Do the charges −1, −1.1 and 1.2 bind at masses 1, 0.9 and 1/4?

In the 3D continuum (ħ = 1), three particles with masses 1, 0.9 and 1/4 and charges −1, −1.1 and 1.2 have
H = p₁²/2 + 5p₂²/9 + 2p₃² + 1.1/r₁₂ − 1.2/r₁₃ − 1.32/r₂₃.
E is the bottom of the spectrum at zero total momentum.

Final and intermediate bounds are rounded outwards (lower ones down, upper ones up), with their coefficients rounded in the safe direction. Percentages come from the printed numbers.

1. The threshold. The atom 13 has reduced mass 0.2 and energy −0.144 and the atom 23 has reduced mass 9/46 and energy −9801/57500, so binding means E < −9801/57500 ≈ −0.17045. Far away, particle 1 feels −1/(10r), which guarantees some binding but not how much.

2. One exponential. Any state's mean energy bounds E from above. Put r₁₂ = x + y, r₁₃ = x + z, r₂₃ = y + z, with volume r₁₂r₁₃r₂₃ dx dy dz. For the weight exp(−αx − βy − γz), let Π = αβγ. In units of 1/Π³, the overlap (the integral of 1) is 2(α + β + γ)(αβ + αγ + βγ) − 4Π, and the integral of 1/r₁₂ is 2α²β² + (α + β + γ)Π. By parts, ψ = e^(−F) has ⟨p²⟩ = ⟨∇²F⟩/2. Between two exponentials with exponents a, b and a′, b′ at a particle, its p² gives (a + b)(a′ + b′) − (ab′ + a′b)(1 − cos θ), with θ the angle there, and the integral of 1 − cos θ₁ is 4α²(β + γ). Take ψ = exp(−r₁₂/2 − r₁₃/2 − 11r₂₃/2).
ψ² has (α, β, γ) = (2, 12, 12), Π = 288 and overlap 2·26·192 − 4·288 = 8832. 1/r₁₂ gives 2·24² + 7488 = 8640, 1/r₁₃ gives 2·24² + 7488 = 8640 and 1/r₂₃ gives 2·144² + 7488 = 48960.
Then p₁² gives (1/2)·8640 + (1/2)·8640 = 8640, p₂² gives (1/2)·8640 + (11/2)·48960 = 273600 and p₃² gives (1/2)·8640 + (11/2)·48960 = 273600. The kinetic energy is (1/2)·8640 + (5/9)·273600 + 2·273600 = 703520 and the net attraction is −1.1·8640 + 1.2·8640 + 1.32·48960 = 65491.2.
Multiplying the exponents by λ gives ⟨H⟩ ≤ 79.6558λ² − 7.41521λ. At λ ≈ 0.04655, E ≤ −7.41521²/(4·79.6558) ≤ −0.17257. That is 1.2% below −9801/57500.

3. Two exponentials. Take ψ = φ + χ, with φ = exp(−r₁₂ − r₁₃ − 7r₂₃) and χ = exp(−7r₁₃ − 3r₂₃).
φ² has (α, β, γ) = (4, 16, 16), Π = 1024 and overlap 2·36·384 − 4·1024 = 23552. 1/r₁₂ gives 2·64² + 36864 = 45056, 1/r₁₃ gives 2·64² + 36864 = 45056 and 1/r₂₃ gives 2·256² + 36864 = 167936.
Then p₁² gives 45056 + 45056 = 90112, p₂² gives 45056 + 7·167936 = 1220608 and p₃² gives 45056 + 7·167936 = 1220608. The kinetic energy is (1/2)·90112 + (5/9)·1220608 + 2·1220608 = 28479488/9 and the net attraction is −1.1·45056 + 1.2·45056 + 1.32·167936 = 226181.12.
φχ has (α, β, γ) = (9, 11, 18), Π = 1782 and overlap 2·38·459 − 4·1782 = 27756. 1/r₁₂ gives 2·99² + 67716 = 87318, 1/r₁₃ gives 2·162² + 67716 = 120204 and 1/r₂₃ gives 2·198² + 67716 = 146124. The three 1 − cos θ give 9396, 13068 and 25920.
Then p₁² gives 14·27756 − 7·9396 = 322812, p₂² gives 24·27756 − 3·13068 = 626940 and p₃² gives 80·27756 − 52·25920 = 872640. The kinetic energy is (1/2)·322812 + (5/9)·626940 + 2·872640 = 2254986 and the net attraction is −1.1·87318 + 1.2·120204 + 1.32·146124 = 241078.68.
χ² has (α, β, γ) = (14, 6, 20), Π = 1680 and overlap 2·40·484 − 4·1680 = 32000. 1/r₁₂ gives 2·84² + 67200 = 81312, 1/r₁₃ gives 2·280² + 67200 = 224000 and 1/r₂₃ gives 2·120² + 67200 = 96000.
Then p₁² gives 7·224000 = 1568000, p₂² gives 3·96000 = 288000 and p₃² gives 7·224000 + 3·96000 = 1856000. The kinetic energy is (1/2)·1568000 + (5/9)·288000 + 2·1856000 = 4656000 and the net attraction is −1.1·81312 + 1.2·224000 + 1.32·96000 = 306076.8.
Relative to φ², the other two have the weights 2·(512/891)³ ≈ 0.37949562 and (64/105)³ ≈ 0.22644984. The sums are about 41331.68 for the norm, 5074495 for the kinetic energy and 386980.5 for the attraction.
Multiplying the exponents by λ gives ⟨H⟩ ≤ 122.775λ² − 9.36280λ. At λ ≈ 0.03813, E ≤ −9.36280²/(4·122.775) ≤ −0.17850.

Result: E ≤ −0.17850. The system is bound by at least 0.17850 − 9801/57500 ≥ 0.00804, or about 4.7% of the atom's binding energy. A large basis gives −0.18543 (uncertified), so the proof finds about 54% of the binding.
Step 3's state has ⟨1/r₁₂⟩ ≤ 0.0892, ⟨1/r₁₃⟩ ≈ 0.130 and ⟨1/r₂₃⟩ ≈ 0.226. So it stays below −9801/57500 while the coefficient of 1/r₁₂ is under 1.1 + 0.00804/0.0892 ≥ 1.190.

Second case. Three particles with masses 1, 0.9 and 1/4 and charges −1, −0.95 and 3/2 have
H = p₁²/2 + 5p₂²/9 + 2p₃² + 0.95/r₁₂ − 3/(2r₁₃) − 1.425/r₂₃.

1. The threshold. The atom 13 has reduced mass 0.2 and energy −0.225 and the atom 23 has reduced mass 9/46 and energy −29241/147200, so binding means E < −0.225. Far away, particle 2 feels −0.475/r, which guarantees some binding but not how much.

2. One exponential. Take ψ = exp(−r₁₂/2 − 5r₁₃/2 − 2r₂₃).
ψ² has (α, β, γ) = (6, 5, 9), Π = 270 and overlap 2·20·129 − 4·270 = 4080. 1/r₁₂ gives 2·30² + 5400 = 7200, 1/r₁₃ gives 2·54² + 5400 = 11232 and 1/r₂₃ gives 2·45² + 5400 = 9450.
Then p₁² gives (1/2)·7200 + (5/2)·11232 = 31680, p₂² gives (1/2)·7200 + 2·9450 = 22500 and p₃² gives (5/2)·11232 + 2·9450 = 46980. The kinetic energy is (1/2)·31680 + (5/9)·22500 + 2·46980 = 122300 and the net attraction is −0.95·7200 + (3/2)·11232 + 1.425·9450 = 93897/4.
Multiplying the exponents by λ gives ⟨H⟩ ≤ 29.9755λ² − 5.75349λ. At λ ≈ 0.09597, E ≤ −5.75349²/(4·29.9755) ≤ −0.27608. That is 22.7% below −0.225.

3. Two exponentials. Take ψ = φ + 2χ/3, with φ = exp(−r₁₂ − 6r₁₃ − 2r₂₃) and χ = exp(−r₁₂ − 2r₁₃ − 6r₂₃).
φ² has (α, β, γ) = (14, 6, 16), Π = 1344 and overlap 2·36·404 − 4·1344 = 23712. 1/r₁₂ gives 2·84² + 48384 = 62496, 1/r₁₃ gives 2·224² + 48384 = 148736 and 1/r₂₃ gives 2·96² + 48384 = 66816.
Then p₁² gives 62496 + 6·148736 = 954912, p₂² gives 62496 + 2·66816 = 196128 and p₃² gives 6·148736 + 2·66816 = 1026048. The kinetic energy is (1/2)·954912 + (5/9)·196128 + 2·1026048 = 2638512 and the net attraction is −0.95·62496 + (3/2)·148736 + 1.425·66816 = 258945.6.
φχ has (α, β, γ) = (10, 10, 16), Π = 1600 and overlap 2·36·420 − 4·1600 = 23840. 1/r₁₂ gives 2·100² + 57600 = 77600, 1/r₁₃ gives 2·160² + 57600 = 108800 and 1/r₂₃ gives 2·160² + 57600 = 108800. The three 1 − cos θ give 10400, 10400 and 20480.
Then p₁² gives 21·23840 − 8·10400 = 417440, p₂² gives 21·23840 − 8·10400 = 417440 and p₃² gives 64·23840 − 40·20480 = 706560. The kinetic energy is (1/2)·417440 + (5/9)·417440 + 2·706560 = 16683760/9 and the net attraction is −0.95·77600 + (3/2)·108800 + 1.425·108800 = 244520.
χ² has (α, β, γ) = (6, 14, 16), Π = 1344 and overlap 2·36·404 − 4·1344 = 23712. 1/r₁₂ gives 2·84² + 48384 = 62496, 1/r₁₃ gives 2·96² + 48384 = 66816 and 1/r₂₃ gives 2·224² + 48384 = 148736.
Then p₁² gives 62496 + 2·66816 = 196128, p₂² gives 62496 + 6·148736 = 954912 and p₃² gives 2·66816 + 6·148736 = 1026048. The kinetic energy is (1/2)·196128 + (5/9)·954912 + 2·1026048 = 8042000/3 and the net attraction is −0.95·62496 + (3/2)·66816 + 1.425·148736 = 252801.6.
Relative to φ², the other two have the weights (4/3)·(21/25)³ = 0.790272 and (4/9)·1³ = 4/9. The sums are about 53090.8 for the norm, 5294890 for the kinetic energy and 564539 for the attraction.
Multiplying the exponents by λ gives ⟨H⟩ ≤ 99.7328λ² − 10.6334λ. At λ ≈ 0.05331, E ≤ −10.6334²/(4·99.7328) ≤ −0.28343.

Result: E ≤ −0.28343. The system is bound by at least 0.28343 − 0.225 = 0.05843, or about 26.0% of the atom's binding energy. A large basis gives −0.29435 (uncertified), so the proof finds about 84% of the binding.
Step 3's state has ⟨1/r₁₂⟩ ≤ 0.153, ⟨1/r₁₃⟩ ≈ 0.266 and ⟨1/r₂₃⟩ ≈ 0.220. So it stays below −0.225 while the coefficient of 1/r₁₂ is under 0.95 + 0.05843/0.153 ≥ 1.33.